Li₃He⁹⁺ as an even chain: a lower bound from the local energy of a Jastrow function, built term by term from a shortlist

Two electrons move around these fixed nuclei, with positions (x, y, z) in bohr:
  1: charge 2 at (0, 0, −2.55)
  2: charge 3 at (0, 0, −1.15)
  3: charge 3 at (0, 0, 0.25)
  4: charge 3 at (0, 0, 1.65)
E is the ground-state energy. In atomic units, without the constant repulsion between the nuclei, H = −∇²/2 + V, where ∇ acts on the coordinates of both electrons, u is the distance between them, and V is 1/u plus the sum over electrons and nuclei of −(charge)/(distance). Write Δ for ∇².
A variational calculation with many Gaussians gives −18.256, a little above E (computed). The task is to prove a lower bound without a basis set.

Terms that are alike share a coefficient, and are written as sums:
  Σ is over all the nuclei
  Σ_A is over nucleus 1
  Σ_B is over nucleus 2
  Σ_C is over nucleus 3
  Σ_D is over nucleus 4
  Σ_L is over the pair (2, 3), 1.4 apart
Inside a sum, a is an electron's distance from the first nucleus and b from the second. So |∇a| = 1 and Δa = 2/a, and c = ∇a·∇b is the cosine of the angle between the directions to the two nuclei. Also r² = x² + y² + z². A term for one electron stands for its sum over both.
Terms for both electrons depend on u and, inside a sum, on the electrons' distances a₁ and a₂ from the nucleus, on Hylleraas's coordinates s = a₁ + a₂ and t = a₁ − a₂, and on the scalar product h of their positions measured from it. In those terms p = a₁a₂, and c is instead h/p, the cosine of the angle between the electrons. Then
  |∇s|² = 2, |∇t|² = 2, |∇u|² = 2, |∇h|² = (s² + t²)/2, ∇s·∇t = 0, ∇s·∇u = s(1 − c)/u, ∇s·∇h = sc, ∇t·∇u = t(1 + c)/u, ∇t·∇h = −tc, ∇u·∇h = −u, Δs = 2s/p, Δt = −2t/p, Δu = 4/u, Δh = 0.

The local energy of φ = exp(−S) is
  W = Hφ/φ = V + ΔS/2 − |∇S|²/2.
For any state ψ, integration by parts gives ⟨ψ|H − W|ψ⟩ = ∫|∇ψ − ψ∇φ/φ|²/2 ≥ 0, so E ≥ inf W (Barta's inequality). Here S must be finite inside the region. It may have cusps, but no kink across a surface, which would add a delta function to W. W is concave in the coefficients of S, so optimizing them is a convex problem with one constraint for each configuration, and only a few constraints are active. Adding a multiple of f to S changes W at the rate Δf/2 − ∇S·∇f. It can raise the best bound by at most its coefficient times the sum of these rates, weighted by the active constraints' Lagrange multipliers. Limits are for ε → 0⁺. Where W diverges, the constraint is that its leading coefficient is not negative, and the rates are those of that coefficient. The rates use the printed coefficients. Multipliers and optimized values are only computed. The multipliers add up to 1, apart from those where W diverges, and negligible ones are left out. “Proved” means that W ≥ the bound was verified for all configurations by interval arithmetic on boxes, with 1/r as a coordinate far away, and with each pole bounded through its coefficient. In six dimensions that is costly, so only the last S is proved. To keep it affordable, the optimization holds the coefficient of each pole at a nucleus above 0.036, and that of 1/u above 0.15. The proved bound is rounded down, and the gaps and the final percentage come from the printed energies.

Start with S = α Σ_A(a) + β Σ_B(a) + γ Σ_C(a) + δ Σ_D(a), a product of orbitals on all the nuclei. W's poles at the nuclei must not be negative, so α ≥ 2, β ≥ 3, γ ≥ 3 and δ ≥ 3. But far away all the ∇a are parallel, so |∇S|² tends to at least 242, and the best bound is only −121. S needs each cusp only near its own nucleus.

The first new term comes from a scan of logarithms and reciprocals of sums over the nuclei, with constants sized from the charges and the variational calculation. Every candidate in turn is added, with all the coefficients roughly optimized, and one is picked by how much of the gap to the computed E it closes, with a penalty for its length. The other candidates shown are sampled afterwards, favouring those that gain, but leaving out any that beat it or nearly tie. The numbers shown come from optimizing every table again, more thoroughly, after the whole search.

Round 1. About 220 candidates are tried for a term ηf, including these:
  f = ln(Σ(exp(−2.5a))), for which, with m for the sum, ∇m = Σ((−2.5 exp(−2.5a))∇a), Δm = Σ((6.25 − 5/a) exp(−2.5a)) and Δf = Δm/m − |∇m|²/m².
  f = ln(Σ_A(exp(−4a)) + Σ_B(exp(−4a)) + 2 Σ_C(exp(−4a)) + Σ_D(exp(−4a))).
  f = ln(0.2 Σ_A(exp(−4a)) + Σ_B(exp(−4a)) + Σ_C(exp(−4a)) + Σ_D(exp(−4a))).
  f = ln(0.2 Σ_A(exp(−6a)) + Σ_B(exp(−6a)) + Σ_C(exp(−6a)) + Σ_D(exp(−6a))).
  f = ln(Σ_A(exp(−6a)) + Σ_B(exp(−6a)) + 0.2 Σ_C(exp(−6a)) + Σ_D(exp(−6a))).
With all the coefficients optimized again:
  f | best η | bound
  ln(Σ(exp(−2.5a))) | −1.3 | −19.2
  ln(Σ_A(exp(−4a)) + Σ_B(exp(−4a)) + 2 Σ_C(exp(−4a)) + Σ_D(exp(−4a))) | −0.69 | −21.7
  ln(0.2 Σ_A(exp(−4a)) + Σ_B(exp(−4a)) + Σ_C(exp(−4a)) + Σ_D(exp(−4a))) | −0.69 | −21.6
  ln(0.2 Σ_A(exp(−6a)) + Σ_B(exp(−6a)) + Σ_C(exp(−6a)) + Σ_D(exp(−6a))) | −0.42 | −25.5
  ln(Σ_A(exp(−6a)) + Σ_B(exp(−6a)) + 0.2 Σ_C(exp(−6a)) + Σ_D(exp(−6a))) | −0.42 | −25.7
Keep ln(Σ(exp(−2.5a))), so that S = α Σ_A(a) + β Σ_B(a) + γ Σ_C(a) + δ Σ_D(a) + η ln(Σ(exp(−2.5a))).
The optimum has η ≈ −1.26, δ ≈ 0.241, γ ≈ 0.0712, β ≈ 0.0712 and α ≈ 0.189, and before rounding gives inf W ≈ −19.22 (computed), which leaves a gap of 0.96 to the computed E.
At the optimum, the active constraints are:
  (1) electron 1 at (−0.53, 0, 0.54), 0.60 from nucleus 3; electron 2 at (0.41, 0, −0.36), 0.73 from nucleus 3; u ≈ 1.3: multiplier 0.85
  (2) electron 1 at (−0.04, 0, −1.36), 0.21 from nucleus 2; electron 2 at (0.34, 0, 0.52), 0.43 from nucleus 3; u ≈ 1.9: multiplier 0.15
  (3) electron 1 at (ε, 0, 0.25), on nucleus 3; electron 2 at (0.04, 0, 2.53), 0.88 from nucleus 4; u ≈ 2.3: εW → γ − 2.36η − 3 (to three digits), multiplier 1.3
  (4) electron 1 at (ε, 0, −1.15), on nucleus 2; electron 2 at (3.65, 0, −0.37), 3.7 from nuclei 2 and 3; u ≈ 3.7: εW → β − 2.36η − 3 (to three digits), multiplier 0.18

Later terms often gain nothing until others are there, so a larger search, which is not shown, first makes a shortlist. From about 340 simple terms, sized in the same way, it adds many to S, picking each to reduce the mean square of W's shortfall below a goal near the computed E. It then drops the least useful of them until eight are left, and repeats the adding and dropping twice more.
The later rounds go back to the S of round 1, and only decide in what order to add these terms, and when to stop. Each optimizes roughly with every unused one, then fully with the three that look best, and keeps the best of those. Their pairs are tried too, and the best pair is kept instead if it does clearly better and none of the three gains much alone. Only then are the pairs shown, without near-ties. A few other terms are drawn at random for comparison. They are never kept, and are left out if they nearly tie with the best of the three, or beat it.

Round 2. The shortlist has eight candidates for a term ζf, and these look best:
  f = Σ(u/(2 + s)), Δf = Σ(4/(u(2 + s)) − 2s(1 − c)/(u(2 + s)²) − 2su/(p(2 + s)²) + 4u/(2 + s)³).
  f = ln(Σ(1/(0.2 + a))), for which, with m for the sum, ∇m = Σ((−1/(0.2 + a)²)∇a), Δm = Σ(2/(0.2 + a)³ − 2/(a(0.2 + a)²)) and Δf = Δm/m − |∇m|²/m².
  f = ln(0.1 Σ_A(exp(−2.5a)) + Σ_B(exp(−2.5a)) + Σ_C(exp(−2.5a)) + Σ_D(exp(−2.5a))).
Others, for comparison:
  f = Σ(u²/(0.5 + s)²), Δf = Σ(12/(0.5 + s)² − 8s(1 − c)/(0.5 + s)³ − 4su²/(p(0.5 + s)³) + 12u²/(0.5 + s)⁴).
  f = Σ_B(t²u/(0.5 + s)³), Δf = Σ_B(4t²(2 + c)/(u(0.5 + s)³) + 4u/(0.5 + s)³ − 4t²u/(p(0.5 + s)³) + 6st²(c − 1)/(u(0.5 + s)⁴) − 6st²u/(p(0.5 + s)⁴) + 24t²u/(0.5 + s)⁵).
The rates are left out, because not all their weighted sums are reliable.
With all the coefficients optimized again:
  f | best ζ | bound
  Σ(u/(2 + s)) | −0.057 | −19.13
  ln(Σ(1/(0.2 + a))) | −0.023 | −19.15
  ln(0.1 Σ_A(exp(−2.5a)) + Σ_B(exp(−2.5a)) + Σ_C(exp(−2.5a)) + Σ_D(exp(−2.5a))) | −1.1 | −19.15
  Σ(u²/(0.5 + s)²) | −0.031 | −19.16
  Σ_B(t²u/(0.5 + s)³) | no gain (meaning under about 1% of what is left to gain)
Some pairs, as ζf + κg:
  f | g | best ζ, κ | bound
  ln(0.1 Σ_A(exp(−2.5a)) + Σ_B(exp(−2.5a)) + Σ_C(exp(−2.5a)) + Σ_D(exp(−2.5a))) | ln(Σ(1/(0.2 + a))) | −1.1, −0.034 | −19.02
  Σ(u/(2 + s)) | ln(0.1 Σ_A(exp(−2.5a)) + Σ_B(exp(−2.5a)) + Σ_C(exp(−2.5a)) + Σ_D(exp(−2.5a))) | −0.079, −1.1 | −18.99
  Σ(u/(2 + s)) | ln(Σ(1/(0.2 + a))) | −0.037, −0.018 | −19.11
Keep Σ(u/(2 + s)) and ln(0.1 Σ_A(exp(−2.5a)) + Σ_B(exp(−2.5a)) + Σ_C(exp(−2.5a)) + Σ_D(exp(−2.5a))), so that S = α Σ_A(a) + β Σ_B(a) + γ Σ_C(a) + δ Σ_D(a) + η ln(Σ(exp(−2.5a))) + ζ Σ(u/(2 + s)) + κ ln(0.1 Σ_A(exp(−2.5a)) + Σ_B(exp(−2.5a)) + Σ_C(exp(−2.5a)) + Σ_D(exp(−2.5a))).
The optimum has κ ≈ −1.05, ζ ≈ −0.0787, η ≈ −0.175, δ ≈ 0.24, γ ≈ 0.142, β ≈ 0.0783 and α ≈ 0.2, and before rounding gives inf W ≈ −18.99 (computed), which leaves a gap of 0.73.
At the optimum, the active constraints are:
  (1) electron 1 at (0.37, 0, 0.63), 0.53 from nucleus 3; electron 2 at (0.27, 0, −0.55), 0.66 from nucleus 2; u ≈ 1.2: multiplier 0.29
  (2) electron 1 at (0.41, 0, 0.36), 0.42 from nucleus 3; electron 2 at (0.54, 0, −1.41), 0.60 from nucleus 2; u ≈ 1.8: multiplier 0.24
  (3) electron 1 at (0.34, 0, 0.08), 0.38 from nucleus 3; electron 2 at (0.53, 0, −1.47), 0.62 from nucleus 2; u ≈ 1.6: multiplier 0.24
  (4) electron 1 at (0.44, 0, 0.61), 0.57 from nucleus 3; electron 2 at (−0.25, 0.01, −0.45), 0.74 from nuclei 2 and 3; u ≈ 1.3: multiplier 0.23
  (5) electron 1 at (ε, 0, −1.15), on nucleus 2; electron 2 at (0.99/ε, 0, −0.142/ε), far away: εW → β − 2.36η − 2.42κ − 3 (to three digits), multiplier 1.5

Round 3. The shortlist has six candidates for a term νf, and these look best:
  f = Σ_A(t²/(0.5 + u)), Δf = Σ_A(4/(0.5 + u) − 4t²/(p(0.5 + u)) − 4t²(2 + c)/(u(0.5 + u)²) + 4t²/(0.5 + u)³).
  f = ln(Σ_A(exp(−3a)) + Σ_B(exp(−3a)) + Σ_C(exp(−3a)) + 2 Σ_D(exp(−3a))).
  f = ln(Σ(1/(0.2 + a))).
Others, for comparison:
  f = Σ_C(ln(0.2 + a²)), Δf = Σ_C(6/(0.2 + a²) − 4a²/(0.2 + a²)²).
  f = Σ_L(b/(0.1 + a)), Δf = Σ_L(2/(b(0.1 + a)) − 2b/(a(0.1 + a)²) − 2c/(0.1 + a)² + 2b/(0.1 + a)³).
  f = Σ_B(u/(1 + s)), Δf = Σ_B(4/(u(1 + s)) − 2s(1 − c)/(u(1 + s)²) − 2su/(p(1 + s)²) + 4u/(1 + s)³).
With all the coefficients optimized again:
  f | rates at (1), (2), (3), (4), (5) | weighted sum | best ν | bound
  Σ_A(t²/(0.5 + u)) | −1.8, −1.6, −0.11, −1.0, 0 | −1.2 | −0.027 | −18.98
  ln(Σ_A(exp(−3a)) + Σ_B(exp(−3a)) + Σ_C(exp(−3a)) + 2 Σ_D(exp(−3a))) | 3.9, 7.4, 6.3, 4.3, −2.9 | 1.1 | 0.35 | −18.89
  ln(Σ(1/(0.2 + a))) | 1.2, 3.3, 3.0, 1.2, −3.8 | −3.6 | −0.029 | −18.92
  Σ_C(ln(0.2 + a²)) | 0.21, −3.4, −2.3, −0.98, 0 | −1.5 | −0.010 | −18.98
  Σ_L(b/(0.1 + a)) | 3.9, 6.4, 6.1, 1.9, −140 | −210 | −0.0012 | −18.94
  Σ_B(u/(1 + s)) | 0.35, 0.080, 0.29, −0.34, 0 | 0.11 | no gain
Keep ln(Σ_A(exp(−3a)) + Σ_B(exp(−3a)) + Σ_C(exp(−3a)) + 2 Σ_D(exp(−3a))), so that S = α Σ_A(a) + β Σ_B(a) + γ Σ_C(a) + δ Σ_D(a) + η ln(Σ(exp(−2.5a))) + ζ Σ(u/(2 + s)) + κ ln(0.1 Σ_A(exp(−2.5a)) + Σ_B(exp(−2.5a)) + Σ_C(exp(−2.5a)) + Σ_D(exp(−2.5a))) + ν ln(Σ_A(exp(−3a)) + Σ_B(exp(−3a)) + Σ_C(exp(−3a)) + 2 Σ_D(exp(−3a))).
The optimum has ν ≈ 0.354, κ ≈ −1.17, ζ ≈ −0.0389, η ≈ −0.499, δ ≈ 0.175, γ ≈ 0.107, β ≈ 0.051 and α ≈ 0.15, and before rounding gives inf W ≈ −18.89 (computed), which leaves a gap of 0.63.
At the optimum, the active constraints are:
  (1) electron 1 at (0.302, 0.008, 0.212), 0.30 from nucleus 3; electron 2 at (0.413, 0, −1.243), 0.42 from nucleus 2; u ≈ 1.5: multiplier 0.58
  (2) electron 1 at (0.36, 0.01, 0.46), 0.42 from nucleus 3; electron 2 at (−0.41, 0, −0.82), 0.53 from nucleus 2; u ≈ 1.5: multiplier 0.39
  (3) electron 1 at (0.13, 0, −0.04), 0.32 from nucleus 3; electron 2 at (0.28, 0, −2.03), 0.59 from nucleus 1; u ≈ 2.0: multiplier 0.03
  (4) electron 1 at (ε, 0, −1.15), on nucleus 2; electron 2 at (0.99/ε, 0, −0.142/ε), far away: εW → β − 2.36η − 2.42κ − 2.91ν − 3 (to three digits), multiplier 1

Round 4. The shortlist has five candidates for a term τf, and these look best:
  f = √(0.2 + r²), Δf = 3/√(0.2 + r²) − r²/((0.2 + r²)√(0.2 + r²)).
  f = ln(Σ_A(exp(−3a)) + Σ_B(exp(−3a)) + Σ_C(exp(−3a)) + 0.1 Σ_D(exp(−3a))).
  f = ln(Σ(1/(0.2 + a))).
Others, for comparison:
  f = ln(2 Σ_A(exp(−1.5a)) + Σ_B(exp(−1.5a)) + Σ_C(exp(−1.5a)) + Σ_D(exp(−1.5a))).
  f = Σ_D(a²/(0.5 + a)), Δf = Σ_D(6/(0.5 + a) − 6a/(0.5 + a)² + 2a²/(0.5 + a)³).
The rates are left out, because not all their weighted sums are reliable.
With all the coefficients optimized again:
  f | best τ | bound
  √(0.2 + r²) | no gain
  ln(Σ_A(exp(−3a)) + Σ_B(exp(−3a)) + Σ_C(exp(−3a)) + 0.1 Σ_D(exp(−3a))) | −0.21 | −18.82
  ln(Σ(1/(0.2 + a))) | −0.013 | −18.88
  ln(2 Σ_A(exp(−1.5a)) + Σ_B(exp(−1.5a)) + Σ_C(exp(−1.5a)) + Σ_D(exp(−1.5a))) | 0.10 | −18.88
  Σ_D(a²/(0.5 + a)) | no gain
Keep ln(Σ_A(exp(−3a)) + Σ_B(exp(−3a)) + Σ_C(exp(−3a)) + 0.1 Σ_D(exp(−3a))), so that S = α Σ_A(a) + β Σ_B(a) + γ Σ_C(a) + δ Σ_D(a) + η ln(Σ(exp(−2.5a))) + ζ Σ(u/(2 + s)) + κ ln(0.1 Σ_A(exp(−2.5a)) + Σ_B(exp(−2.5a)) + Σ_C(exp(−2.5a)) + Σ_D(exp(−2.5a))) + ν ln(Σ_A(exp(−3a)) + Σ_B(exp(−3a)) + Σ_C(exp(−3a)) + 2 Σ_D(exp(−3a))) + τ ln(Σ_A(exp(−3a)) + Σ_B(exp(−3a)) + Σ_C(exp(−3a)) + 0.1 Σ_D(exp(−3a))).
The optimum has τ ≈ −0.206, ν ≈ 0.426, κ ≈ −1.17, ζ ≈ −0.0525, η ≈ −0.326, δ ≈ 0.196, γ ≈ 0.12, β ≈ 0.0746 and α ≈ 0.174, and before rounding gives inf W ≈ −18.82 (computed), which leaves a gap of 0.56.
At the optimum, the active constraints are:
  (1) electron 1 at (0.35, 0, 0.19), 0.36 from nucleus 3; electron 2 at (0.49, 0, −1.32), 0.52 from nucleus 2; u ≈ 1.5: multiplier 0.5
  (2) electron 1 at (0.3, 0, −0.3), 0.63 from nucleus 3; electron 2 at (−0.49, 0, 0.83), 0.76 from nucleus 3; u ≈ 1.4: multiplier 0.24
  (3) electron 1 at (0.29, 0, −0.68), 0.55 from nucleus 2; electron 2 at (0.4, 0, 0.81), 0.69 from nucleus 3; u ≈ 1.5: multiplier 0.24
  (4) electron 1 at (0.25, 0, −0.03), 0.38 from nucleus 3; electron 2 at (0.42, 0, −1.98), 0.71 from nucleus 1; u ≈ 2.0: multiplier 0.02
  (5) electron 1 at (ε, 0, 0.25), on nucleus 3; electron 2 at (0.897/ε, 0, 0.442/ε), far away: εW → γ − 2.36η − 2.36κ − 2.87ν − 2.95τ − 3 (to three digits), multiplier 1.4

Round 5. The shortlist has four candidates for a term ξf, and these look best:
  f = √(0.2 + r²).
  f = Σ_A(t²/(0.5 + u)).
  f = ln(Σ(1/(0.2 + a))).
Others, for comparison:
  f = Σ_L(ln(0.05 + (a − b)²)), Δf = Σ_L(4(a − b)/(a(0.05 + (a − b)²)) − 4(a − b)/(b(0.05 + (a − b)²)) + 4(1 − c)/(0.05 + (a − b)²) + 8(a − b)²(c − 1)/(0.05 + (a − b)²)²).
  f = Σ_D(ln(0.05 + a²)), Δf = Σ_D(6/(0.05 + a²) − 4a²/(0.05 + a²)²).
With all the coefficients optimized again:
  f | rates at (1), (2), (3), (4), (5) | weighted sum | best ξ | bound
  √(0.2 + r²) | −0.82, 0.016, 0.83, −0.23, 0 | −0.21 | no gain
  Σ_A(t²/(0.5 + u)) | −0.67, −1.6, −1.3, −0.54, 0 | −1.0 | −0.020 | −18.81
  ln(Σ(1/(0.2 + a))) | 3.3, 1.2, 1.2, 1.3, −3.8 | −3.1 | −0.012 | −18.78
  Σ_L(ln(0.05 + (a − b)²)) | −1.4, −0.40, −3.3, 0.037, −1.4 | −3.5 | no gain
  Σ_D(ln(0.05 + a²)) | −1.88, 0.464, 3.21, −3.09, 0 | −0.12 | no gain
Some pairs, as ξf + θg:
  f | g | best ξ, θ | bound
  ln(Σ(1/(0.2 + a))) | Σ_A(t²/(0.5 + u)) | −0.017, −0.028 | −18.76
  Σ_A(t²/(0.5 + u)) | √(0.2 + r²) | −0.019, −0.037 | −18.81
Keep ln(Σ(1/(0.2 + a))) and Σ_A(t²/(0.5 + u)), so that S = α Σ_A(a) + β Σ_B(a) + γ Σ_C(a) + δ Σ_D(a) + η ln(Σ(exp(−2.5a))) + ζ Σ(u/(2 + s)) + κ ln(0.1 Σ_A(exp(−2.5a)) + Σ_B(exp(−2.5a)) + Σ_C(exp(−2.5a)) + Σ_D(exp(−2.5a))) + ν ln(Σ_A(exp(−3a)) + Σ_B(exp(−3a)) + Σ_C(exp(−3a)) + 2 Σ_D(exp(−3a))) + τ ln(Σ_A(exp(−3a)) + Σ_B(exp(−3a)) + Σ_C(exp(−3a)) + 0.1 Σ_D(exp(−3a))) + ξ ln(Σ(1/(0.2 + a))) + θ Σ_A(t²/(0.5 + u)).
The optimum has θ ≈ −0.0278, ξ ≈ −0.0172, τ ≈ −0.252, ν ≈ 0.401, κ ≈ −1.15, ζ ≈ −0.0459, η ≈ −0.227, δ ≈ 0.205, γ ≈ 0.141, β ≈ 0.0852 and α ≈ 0.192, and before rounding gives inf W ≈ −18.76 (computed), which leaves a gap of 0.50.
At the optimum, the active constraints with the largest multipliers, apart from those where W diverges, are:
  (1) electron 1 at (0.218, 0.016, 0.154), 0.24 from nucleus 3; electron 2 at (0.472, 0, −1.227), 0.48 from nucleus 2; u ≈ 1.4: multiplier 0.501
  (2) electron 1 at (0.32, 0, −0.6), 0.64 from nucleus 2; electron 2 at (−0.4, 0, 0.82), 0.70 from nucleus 3; u ≈ 1.6: multiplier 0.2
  (3) electron 1 at (0.36, 0, 0.36), 0.38 from nucleus 3; electron 2 at (−0.46, 0, −0.79), 0.58 from nucleus 2; u ≈ 1.4: multiplier 0.16
  (4) electron 1 at (0, 0, 1.84), 0.19 from nucleus 4; electron 2 at (0.2, 0, −0.32), 0.60 from nucleus 3; u ≈ 2.2: multiplier 0.09

Round 6. The shortlist has two candidates for a term ωf:
  f = √(0.2 + r²).
  f = Σ_A(t²/(0.5 + s + u)), Δf = Σ_A(4/(0.5 + s + u) − 4t²/(p(0.5 + s + u)) − 4t²(2 + c)/(u(0.5 + s + u)²) − 2st²/(p(0.5 + s + u)²) + 4st²(1 − c)/(u(0.5 + s + u)³) + 8t²/(0.5 + s + u)³).
Others, for comparison:
  f = Σ_D(1/(0.5 + a²)), Δf = Σ_D(8a²/(0.5 + a²)³ − 6/(0.5 + a²)²).
  f = ln(Σ_A(exp(−6a)) + 0.03 Σ_B(exp(−6a)) + Σ_C(exp(−6a)) + Σ_D(exp(−6a))).
  f = Σ_B(u³/(0.5 + s)³), Δf = Σ_B(24u/(0.5 + s)³ − 18su(1 − c)/(0.5 + s)⁴ − 6su³/(p(0.5 + s)⁴) + 24u³/(0.5 + s)⁵).
With all the coefficients optimized again:
  f | best ω | bound
  √(0.2 + r²) | 0.16 | −18.73
  Σ_A(t²/(0.5 + s + u)) | 0.23 | −18.74
  Σ_D(1/(0.5 + a²)) | no gain
  ln(Σ_A(exp(−6a)) + 0.03 Σ_B(exp(−6a)) + Σ_C(exp(−6a)) + Σ_D(exp(−6a))) | no gain
  Σ_B(u³/(0.5 + s)³) | 0.043 | −18.76
One pair, as ωf + σg:
  f | g | best ω, σ | bound
  √(0.2 + r²) | Σ_A(t²/(0.5 + s + u)) | 0.18, 0.26 | −18.69
Keep √(0.2 + r²) and Σ_A(t²/(0.5 + s + u)), so that S = α Σ_A(a) + β Σ_B(a) + γ Σ_C(a) + δ Σ_D(a) + η ln(Σ(exp(−2.5a))) + ζ Σ(u/(2 + s)) + κ ln(0.1 Σ_A(exp(−2.5a)) + Σ_B(exp(−2.5a)) + Σ_C(exp(−2.5a)) + Σ_D(exp(−2.5a))) + ν ln(Σ_A(exp(−3a)) + Σ_B(exp(−3a)) + Σ_C(exp(−3a)) + 2 Σ_D(exp(−3a))) + τ ln(Σ_A(exp(−3a)) + Σ_B(exp(−3a)) + Σ_C(exp(−3a)) + 0.1 Σ_D(exp(−3a))) + ξ ln(Σ(1/(0.2 + a))) + θ Σ_A(t²/(0.5 + u)) + ω√(0.2 + r²) + σ Σ_A(t²/(0.5 + s + u)).
The optimum has σ ≈ 0.259, ω ≈ 0.178, θ ≈ −0.132, ξ ≈ −0.035, τ ≈ −0.275, ν ≈ 0.362, κ ≈ −1.17, ζ ≈ −0.0992, η ≈ −0.149, δ ≈ 0.185, γ ≈ 0.0363, β ≈ −0.0116 and α ≈ 0.207, and before rounding gives inf W ≈ −18.69 (computed), which leaves a gap of 0.43.

With the coefficients rounded one at a time, optimizing the rest again, and with room left for the interval arithmetic,
  S = 0.23 Σ_A(a) − 0.04 Σ_B(a) + 0.2 Σ_D(a) − 0.16 ln(Σ(exp(−2.5a))) − 0.1 Σ(u/(2 + s)) − 1.18 ln(0.1 Σ_A(exp(−2.5a)) + Σ_B(exp(−2.5a)) + Σ_C(exp(−2.5a)) + Σ_D(exp(−2.5a))) + 0.4 ln(Σ_A(exp(−3a)) + Σ_B(exp(−3a)) + Σ_C(exp(−3a)) + 2 Σ_D(exp(−3a))) − 0.3 ln(Σ_A(exp(−3a)) + Σ_B(exp(−3a)) + Σ_C(exp(−3a)) + 0.1 Σ_D(exp(−3a))) − 0.04 ln(Σ(1/(0.2 + a))) − 0.14 Σ_A(t²/(0.5 + u)) + 0.2√(0.2 + r²) + 0.3 Σ_A(t²/(0.5 + s + u))
is proved to give E ≥ −18.85. Less room was tried first, but a trial run of the proof failed or looked too costly. Without the electrons' repulsion the energy would be −19.372 (computed), so the bound recovers about 47% of what the repulsion adds.